Local energies for Rydberg atoms with blockade on a graph of seven sites and eleven bonds

The bonds ⟨ij⟩ are 1–2, 1–3, 2–3, 3–4, 3–5, 3–6, 4–5, 4–6, 5–6, 5–7, 6–7. Each atom is 0 or 1 (excited, at energy δ), and bonded atoms are never both excited. Each allowed flip has amplitude −g. Enclose the lowest eigenvalue E₀ for
  (a) g = 3; δ = 2
  (b) g = 2 on sites 5, 6 and 1 elsewhere; δ = 2 on site 3 and 4 elsewhere

Bounds are rounded outwards (lower ones down, upper ones up). Percentages come from the rounded numbers as printed.

(a) No off-diagonal element is positive, so by Perron–Frobenius some ground state is nonnegative and has every symmetry. Up to the site permutations (1 2) and (5 6), the amplitudes (with their weights) are ψ₁ on 0000000 (1), ψ₂ on 1000000 (2), ψ₃ on 0010000 (1), ψ₄ on 0001000 (1), ψ₅ on 0000100 (2), ψ₆ on 0000001 (1), ψ₇ on 1001000 (2), ψ₈ on 1000100 (4), ψ₉ on 1000001 (2), ψ₁₀ on 0010001 (1), ψ₁₁ on 0001001 (1), ψ₁₂ on 1001001 (2). The weight w counts the configurations that share an amplitude. H is symmetric for the squared norm Σ wψ², and ⟨H⟩ = Σ wψ(Hψ)/Σ wψ². On the amplitudes, H acts as
  (Hψ)₁ = −6ψ₂ − 3ψ₃ − 3ψ₄ − 6ψ₅ − 3ψ₆
  (Hψ)₂ = −3ψ₁ + 2ψ₂ − 3ψ₇ − 6ψ₈ − 3ψ₉
  (Hψ)₃ = −3ψ₁ + 2ψ₃ − 3ψ₁₀
  (Hψ)₄ = −3ψ₁ + 2ψ₄ − 6ψ₇ − 3ψ₁₁
  (Hψ)₅ = −3ψ₁ + 2ψ₅ − 6ψ₈
  (Hψ)₆ = −3ψ₁ + 2ψ₆ − 6ψ₉ − 3ψ₁₀ − 3ψ₁₁
  (Hψ)₇ = −3ψ₂ − 3ψ₄ + 4ψ₇ − 3ψ₁₂
  (Hψ)₈ = −3ψ₂ − 3ψ₅ + 4ψ₈
  (Hψ)₉ = −3ψ₂ − 3ψ₆ + 4ψ₉ − 3ψ₁₂
  (Hψ)₁₀ = −3ψ₃ − 3ψ₆ + 4ψ₁₀
  (Hψ)₁₁ = −3ψ₄ − 3ψ₆ + 4ψ₁₁ − 6ψ₁₂
  (Hψ)₁₂ = −3ψ₇ − 3ψ₉ − 3ψ₁₁ + 6ψ₁₂
The row sums are −21, −13, −4, −10, −7, −13, −5, −2, −5, −2, −8, −3, so E₀ ≥ −21 (Gershgorin).

For any positive ψ, the lowest level is a weighted average of the entry-by-entry ratios Hψ/ψ, as the overlap of ψ with that nonnegative ground state shows. So the least ratio is a lower bound (Barta), while ⟨H⟩ is an upper bound. ψ = (5, 3, 2, 3, 2, 3, 2, 1, 2, 1, 2, 2) gives Hψ = (−54, −27, −14, −27, −17, −30, −16, −11, −16, −11, −22, −6), with ratios −10.8, −9, −7, −9, −8.5, −10, −8, −11, −8, −11, −11, −3. The least gives E₀ ≥ −11, and ⟨H⟩ = (−270 − 162 − 28 − 81 − 68 − 90 − 64 − 44 − 64 − 11 − 44 − 24)/(25 + 18 + 4 + 9 + 8 + 9 + 8 + 4 + 8 + 1 + 4 + 8) = −475/53 ≤ −8.9622.

ψ = (19, 10, 6, 10, 7, 11, 6, 4, 6, 4, 7, 4) gives Hψ = (−183, −97, −57, −94, −67, −104, −48, −35, −51, −35, −59, −33), with ratios of about −9.63, −9.7, −9.5, −9.4, −9.57, −9.45, −8, −8.75, −8.5, −8.75, −8.43, −8.25. The least gives E₀ ≥ −97/10 = −9.7, and ⟨H⟩ = (−3477 − 1940 − 342 − 940 − 938 − 1144 − 576 − 560 − 612 − 140 − 413 − 264)/(361 + 200 + 36 + 100 + 98 + 121 + 72 + 64 + 72 + 16 + 49 + 32) = −3782/407 ≤ −9.2923.

Hence −9.7 ≤ E₀ ≤ −9.2923, a gap of 4.4% of the trial energy's depth below the best unsymmetrized configuration (at 0). Numerically (uncertified) E₀ ≈ −9.3239, so the lower bound has 92% of the slack.

(b) Now
  (Hψ)₁ = −2ψ₂ − ψ₃ − ψ₄ − 4ψ₅ − ψ₆
  (Hψ)₂ = −ψ₁ + 4ψ₂ − ψ₇ − 4ψ₈ − ψ₉
  (Hψ)₃ = −ψ₁ + 2ψ₃ − ψ₁₀
  (Hψ)₄ = −ψ₁ + 4ψ₄ − 2ψ₇ − ψ₁₁
  (Hψ)₅ = −2ψ₁ + 4ψ₅ − 2ψ₈
  (Hψ)₆ = −ψ₁ + 4ψ₆ − 2ψ₉ − ψ₁₀ − ψ₁₁
  (Hψ)₇ = −ψ₂ − ψ₄ + 8ψ₇ − ψ₁₂
  (Hψ)₈ = −2ψ₂ − ψ₅ + 8ψ₈
  (Hψ)₉ = −ψ₂ − ψ₆ + 8ψ₉ − ψ₁₂
  (Hψ)₁₀ = −ψ₃ − ψ₆ + 6ψ₁₀
  (Hψ)₁₁ = −ψ₄ − ψ₆ + 8ψ₁₁ − 2ψ₁₂
  (Hψ)₁₂ = −ψ₇ − ψ₉ − ψ₁₁ + 12ψ₁₂
The row sums are −9, −3, 0, 0, 0, −1, 5, 5, 5, 4, 4, 9, so E₀ ≥ −9.

ψ = (6, 2, 2, 2, 2, 2, 1, 1, 1, 1, 1, 1) gives Hψ = (−18, −4, −3, −1, −6, −2, 3, 2, 3, 2, 2, 9), with ratios −3, −2, −1.5, −0.5, −3, −1, 3, 2, 3, 2, 2, 9. The least gives E₀ ≥ −3, and ⟨H⟩ = (−108 − 16 − 6 − 2 − 24 − 4 + 6 + 8 + 6 + 2 + 2 + 18)/(36 + 8 + 4 + 4 + 8 + 4 + 2 + 4 + 2 + 1 + 1 + 2) = −59/38 ≤ −1.5526.

ψ = (20, 5, 5, 4, 7, 4, 1, 2, 1, 2, 1, 1) gives Hψ = (−51, −10, −12, −7, −16, −9, −2, −1, −2, 3, −2, 9), with ratios of about −2.55, −2, −2.4, −1.75, −2.29, −2.25, −2, −0.5, −2, 1.5, −2, 9. The least gives E₀ ≥ −2.55, and ⟨H⟩ = (−1020 − 100 − 60 − 28 − 224 − 36 − 4 − 8 − 4 + 6 − 2 + 18)/(400 + 50 + 25 + 16 + 98 + 16 + 2 + 16 + 2 + 4 + 1 + 2) = −731/316 ≤ −2.3132.

Hence −2.55 ≤ E₀ ≤ −2.3132, a gap of 10% of the trial energy's depth below the best unsymmetrized configuration (at 0). Numerically E₀ ≈ −2.3757, so the lower bound has 74% of the slack.